Three-index conditions on a few orbitals: thioketene (H₂CCS) with C1–C2 at 1.6 Å, (10e, 9o)

The model geometry is planar C2v, with these bond lengths in Å: C1–C2 1.31; C2–S 1.56; C1–H1, C1–H2 1.09. Angles: C1–C2–S 180°, H1–C1–C2 121°. From there C1–C2 is set to 1.6 Å, the pieces moving rigidly. H is the Coulomb Hamiltonian of 10 electrons in the 9 natural orbitals of a ¹A₁ CASSCF/cc-pVDZ solution, with 10 inner orbitals (7 a₁, 1 b₁, 2 b₂) kept full. This finite model is defined by its integrals in double precision, and its lower bounds say nothing about the continuum.

Orbitals (C2v labels; main atomic weights):
1 (b₁): π(C2–S); S 3p 82%, C2 2p 18%
2 (a₁): σ(C2–S); S 3p 49%, C2 2s 38%
3 (a₁): σ(C1–C2); C2 2p 39%, C1 2p 34%
4 (b₂): in-plane π(C2–S); S 3p 63%, C2 2p 36%
5 (b₁): π(C1–C2); C1 2p 59%, C2 2p 35%
6 (b₁): π*(C1–C2, C2–S); C2 2p 47%, C1 2p 40%
7 (b₂): in-plane π*(C2–S); C2 2p 61%, S 3p 36%
8 (a₁): σ*(C1–C2, C2–S); C2 2s 38%, C1 2p 29%, C1 2s 15%
9 (a₁): σ*(C1–C2, C2–S); C2 2p 38%, S 3p 32%

The determinant Φ with occupations |222220000⟩ lies at −474.3048 hartree. E is H's lowest singlet eigenvalue, in millihartree (mEh) from there, and −E will be called the correlation energy. On which orbitals must T1 and T2′ be imposed to mend the DQG lower bound?

Energy bounds are rounded outwards (lower ones down, upper ones up). The gaps and percentages that follow come from the printed numbers.

⟨H⟩ is linear in the one- and two-electron density matrices (the moments), so its minimum under conditions that every state obeys is a lower bound, here certified in interval arithmetic. The minimizing moments are called the optimum. With annihilators a, occupations n = a†a and their total N, ⟨B†B⟩ ≥ 0 for any linear combination B of monomials aa (D), a†a† (Q) or a†a (G). For aaa (T1) or a†aa (T2), the three-electron terms cancel in ⟨B†B + BB†⟩ ≥ 0. T2′ is ⟨B†B + CC†⟩ ≥ 0, where C is of type a†aa and B adds single annihilators to it. The moments are spin-invariant, and obey the sum rules ⟨X(N − 10)⟩ = ⟨XS_z⟩ = 0 for X = 1 or a†a.

Full CI (1,408 ¹A₁ functions) gives a state Ψ with the leading weights |222220000⟩ 0.867, |222202000⟩ 0.045, |222020200⟩ 0.019, |221211010⟩ 0.014, |122121100⟩ 0.0094, |212120110⟩ 0.0048 and occupations 1.979, 1.972, 1.960, 1.928, 1.880, 0.139, 0.075, 0.044, 0.023. Ψ proves E ≤ −151.841 and is numerically exact, so a lower bound's gap to that is its own slack. DQG gives E ≥ −177.0 in 0.3 s, a gap of 25.159 mEh, or 17% of the correlation energy.

Restricted to k orbitals, T1 and T2′ are matrices with one row for each operator, or k(2k² − k + 1) spin-adapted rows. The DQG optimum, with (uncertified) occupations 1.966, 1.961, 1.953, 1.915, 1.864, 0.153, 0.102, 0.054, 0.032, violates them by over 10⁻⁵ on 3 of the 36 pairs, 34 of the 84 triples and 98 of the 126 quadruples of orbitals. An eigenvalue is the least value of a condition's mean square over B with coefficients of norm 1. Each line below adds the conditions on one of the most violated sets to DQG, or on all sets of a size at once, as separate matrices.
orbitals | rows | lowest eigenvalue | E ≥ | DQG gap closed
{5,8} | 14 | −0.0021 | −177.0 | 0%
{3,6} | 14 | −0.0021 | −177.0 | 0%
{5,8,9} | 48 | −0.0065 | −176.8 | 0.8%
{2,3,6} | 48 | −0.0063 | −176.9 | 0.4%
{5,6,8} | 48 | −0.0040 | −176.9 | 0.4%
{3,5,6,8} | 116 | −0.0088 | −176.4 | 2.4%
{2,3,8,9} | 116 | −0.0080 | −174.2 | 11%
{2,5,6,8} | 116 | −0.0079 | −176.6 | 1.6%
{1,5,8,9} | 116 | −0.0075 | −176.7 | 1.2%
all pairs | 504 | – | −177.0 | 0%
all triples | 4032 | – | −176.1 | 3.6%

Now grow the best of those quadruples, 2 [σ(C2–S)], 3 [σ(C1–C2)] and 8, 9 [σ*(C1–C2, C2–S)], by adding each time the orbital that exposes the lowest eigenvalue. The DQG optimum violates T1 on the set. Take B₁ = a₉↑a₈↑a₂↑ and B₂ = a₉↑a₈↑a₃↑ (braces are anticommutators).
rounded mean of | Ψ | DQG
{B₁†, B₁} = n₂↑n₈↑n₉↑ + (1−n₂↑)(1−n₈↑)(1−n₉↑) = 1 − n₂↑ − n₈↑ − n₉↑ + n₂↑n₈↑ + n₂↑n₉↑ + n₈↑n₉↑ | 0.0031 | 0.0032
{B₂†, B₂} = n₃↑n₈↑n₉↑ + (1−n₃↑)(1−n₈↑)(1−n₉↑) | 0.0020 | −0.0006
{B₁†, B₂} = [n₈↑n₉↑ − (1−n₈↑)(1−n₉↑)]a†₂↑a₃↑ = −(1 − n₈↑ − n₉↑)a†₂↑a₃↑ | 0.0017 | 0.0043
The last column's −0.0006 for B₂ is already impossible, and the cross term makes it worse. For B = B₁ − B₂, ⟨B†B + BB†⟩ = 0.0032 − 0.0006 − 2×0.0043 = −0.0060, against 0.0017 in Ψ.
The DQG optimum violates T2′ on the set. Take B₁ = a†₃↓a₉↑a₈↑, B₂ = a†₈↓a₉↑a₃↑ and B₃ = a†₈↓a₉↑a₂↑.
rounded mean of | Ψ | DQG
{B₁†, B₁} = (1−n₃↓)n₈↑n₉↑ + n₃↓(1−n₈↑)(1−n₉↑) = n₃↓ − n₃↓n₈↑ − n₃↓n₉↑ + n₈↑n₉↑ | 0.9576 | 0.9578
{B₂†, B₂} = n₃↑(1−n₈↓)n₉↑ + (1−n₃↑)n₈↓(1−n₉↑) | 0.0128 | 0.0119
{B₃†, B₃} = n₂↑(1−n₈↓)n₉↑ + (1−n₂↑)n₈↓(1−n₉↑) | 0.0057 | 0.0067
{B₁†, B₂} = −[n₉↑ + (1−n₉↑)]a†₈↑a†₈↓a₃↓a₃↑ = −a†₈↑a†₈↓a₃↓a₃↑ | 0.0715 | 0.0833
{B₁†, B₃} = −[n₉↑ + (1−n₉↑)]a†₈↑a†₈↓a₃↓a₂↑ = −a†₈↑a†₈↓a₃↓a₂↑ | 0.0098 | −0.0036
{B₂†, B₃} = [(1−n₈↓)n₉↑ − n₈↓(1−n₉↑)]a†₃↑a₂↑ = −(n₈↓ − n₉↑)a†₃↑a₂↑ | 0.0057 | 0.0072
For B = B₁ − 8B₂ + 7B₃, the last column gives ⟨B†B + BB†⟩ = 0.9578 + 64×0.0119 + 49×0.0067 − 16×0.0833 − 14×0.0036 − 112×0.0072 = −0.1419, against 0.4109 in Ψ. With 116 rows on {2,3,8,9} (0.4 s), E ≥ −174.2: 11% of the DQG gap is closed.

Adding orbital 1, 4, 5, 6 or 7 would expose an eigenvalue of −0.0037, −0.0048, −0.0086, −0.0060 or −0.0048, so 5 [π(C1–C2)] is next. The previous optimum violates T1 on the enlarged set. Take B₁ = a₈↑a₅↓a₃↑ and B₂ = a₈↓a₅↑a₃↑.
rounded mean of | Ψ | optimum
{B₁†, B₁} = n₃↑n₅↓n₈↑ + (1−n₃↑)(1−n₅↓)(1−n₈↑) = 1 − n₃↑ − n₅↓ − n₈↑ + n₃↑n₅↓ + n₃↑n₈↑ + n₅↓n₈↑ | 0.0089 | 0.0040
{B₂†, B₂} = n₃↑n₅↑n₈↓ + (1−n₃↑)(1−n₅↑)(1−n₈↓) | 0.0090 | 0.0029
{B₁†, B₂} = [n₃↑ + (1−n₃↑)]a†₅↓a†₈↑a₈↓a₅↑ = a†₅↓a†₈↑a₈↓a₅↑ | 0.0022 | 0.0059
In the last column the cross term's size exceeds the Cauchy–Schwarz limit √(0.0040×0.0029) = 0.0034. For B = B₁ − B₂, ⟨B†B + BB†⟩ = 0.0040 + 0.0029 − 2×0.0059 = −0.0049, against 0.0135 in Ψ.
The previous optimum violates T2′ on the enlarged set. Take B₁ = a†₂↓a₉↑a₅↓, B₂ = a†₅↑a₈↑a₂↑ and B₃ = a†₅↑a₉↑a₂↑, with {B₁†, B₂} = 0.
rounded mean of | Ψ | optimum
{B₁†, B₁} = (1−n₂↓)n₅↓n₉↑ + n₂↓(1−n₅↓)(1−n₉↑) = n₂↓ − n₂↓n₅↓ − n₂↓n₉↑ + n₅↓n₉↑ | 0.0609 | 0.0628
{B₂†, B₂} = n₂↑(1−n₅↑)n₈↑ + (1−n₂↑)n₅↑(1−n₈↑) | 0.0134 | 0.0117
{B₃†, B₃} = n₂↑(1−n₅↑)n₉↑ + (1−n₂↑)n₅↑(1−n₉↑) | 0.0081 | 0.0030
{B₁†, B₃} = [n₉↑ + (1−n₉↑)]a†₅↑a†₅↓a₂↓a₂↑ = a†₅↑a†₅↓a₂↓a₂↑ | 0.0048 | 0.0121
{B₂†, B₃} = [n₂↑(1−n₅↑) − (1−n₂↑)n₅↑]a†₈↑a₉↑ = (n₂↑ − n₅↑)a†₈↑a₉↑ | 0.0058 | 0.0067
For B = B₁ + 2B₂ − 4B₃, the last column gives ⟨B†B + BB†⟩ = 0.0628 + 4×0.0117 + 16×0.0030 − 8×0.0121 − 16×0.0067 = −0.0464, against 0.1129 in Ψ. With 230 rows on {2,3,5,8,9} (0.5 s), E ≥ −172.6: 17% of the DQG gap is closed.

Adding orbital 1, 4, 6 or 7 would expose an eigenvalue of −0.0065, −0.0043, −0.010 or −0.0043, so 6 [π*(C1–C2, C2–S)] is next. The previous optimum violates T1 on the enlarged set. Take B₁ = a₆↓a₆↑a₃↑ and B₂ = a₈↑a₆↑a₅↓.
rounded mean of | Ψ | optimum
{B₁†, B₁} = n₃↑n₆↑n₆↓ + (1−n₃↑)(1−n₆↑)(1−n₆↓) = 1 − n₃↑ − n₆↑ − n₆↓ + n₃↑n₆↑ + n₃↑n₆↓ + n₆↑n₆↓ | 0.0593 | 0.0658
{B₂†, B₂} = n₅↓n₆↑n₈↑ + (1−n₅↓)(1−n₆↑)(1−n₈↑) | 0.0045 | 0.0014
{B₁†, B₂} = [n₆↑ + (1−n₆↑)]a†₃↑a†₆↓a₈↑a₅↓ = a†₃↑a†₆↓a₈↑a₅↓ | −0.0108 | −0.0148
In the last column the cross term's size exceeds the Cauchy–Schwarz limit √(0.0658×0.0014) = 0.0096. For B = B₁ + 4B₂, ⟨B†B + BB†⟩ = 0.0658 + 16×0.0014 − 8×0.0148 = −0.0302, against 0.0449 in Ψ.
The previous optimum violates T2′ on the enlarged set. Take B₁ = a†₈↓a₆↓a₆↑ and B₂ = a†₃↓a₆↓a₅↑.
rounded mean of | Ψ | optimum
{B₁†, B₁} = n₆↑n₆↓(1−n₈↓) + (1−n₆↑)(1−n₆↓)n₈↓ = n₈↓ + n₆↑n₆↓ − n₆↑n₈↓ − n₆↓n₈↓ | 0.0612 | 0.0625
{B₂†, B₂} = (1−n₃↓)n₅↑n₆↓ + n₃↓(1−n₅↑)(1−n₆↓) | 0.0054 | 0.0018
{B₁†, B₂} = [n₆↓ + (1−n₆↓)]a†₃↓a†₆↑a₈↓a₅↑ = a†₃↓a†₆↑a₈↓a₅↑ | −0.0108 | −0.0148
In the last column the cross term's size exceeds the Cauchy–Schwarz limit √(0.0625×0.0018) = 0.0106. For B = B₁ + 3B₂, ⟨B†B + BB†⟩ = 0.0625 + 9×0.0018 − 6×0.0148 = −0.0101, against 0.0450 in Ψ. With 402 rows on {2,3,5,6,8,9} (1.2 s), E ≥ −168.34: 34% of the DQG gap is closed.

Adding orbital 1, 4 or 7 would expose an eigenvalue of −0.011, −0.0054 or −0.0046, so 1 [π(C2–S)] is next. With 644 rows on {1,2,3,5,6,8,9} (3.0 s), E ≥ −163.89: 52% of the DQG gap is closed.

Adding orbital 4 or 7 would expose an eigenvalue of −0.0076 or −0.0063, so 4 [in-plane π(C2–S)] is next. With 968 rows on {1,2,3,4,5,6,8,9} (3.9 s), E ≥ −161.33: 62% of the DQG gap is closed.

Orbital 7 [in-plane π*(C2–S)] comes last. With 1,386 rows on {1,2,3,4,5,6,7,8,9} (6.5 s), E ≥ −153.187: 95% of the DQG gap is closed, and 1.346 mEh (0.89% of the correlation energy) is left.

Leaving one orbital out loses part of the full gain, from DQG to T1 and T2′ on all orbitals:
orbital | occupation in Ψ | E ≥ | share of the full gain lost
1 [π(C2–S)] | 1.979 | −162.04 | 37%
2 [σ(C2–S)] | 1.972 | −167.04 | 58%
3 [σ(C1–C2)] | 1.960 | −167.92 | 62%
4 [in-plane π(C2–S)] | 1.928 | −161.48 | 35%
5 [π(C1–C2)] | 1.880 | −164.11 | 46%
6 [π*(C1–C2, C2–S)] | 0.139 | −164.40 | 47%
7 [in-plane π*(C2–S)] | 0.075 | −161.33 | 34%
8 [σ*(C1–C2, C2–S)] | 0.044 | −168.90 | 66%
9 [σ*(C1–C2, C2–S)] | 0.023 | −164.35 | 47%

So 7 of the 9 orbitals, with 46% of the rows, bring 55% of what all 9 gain.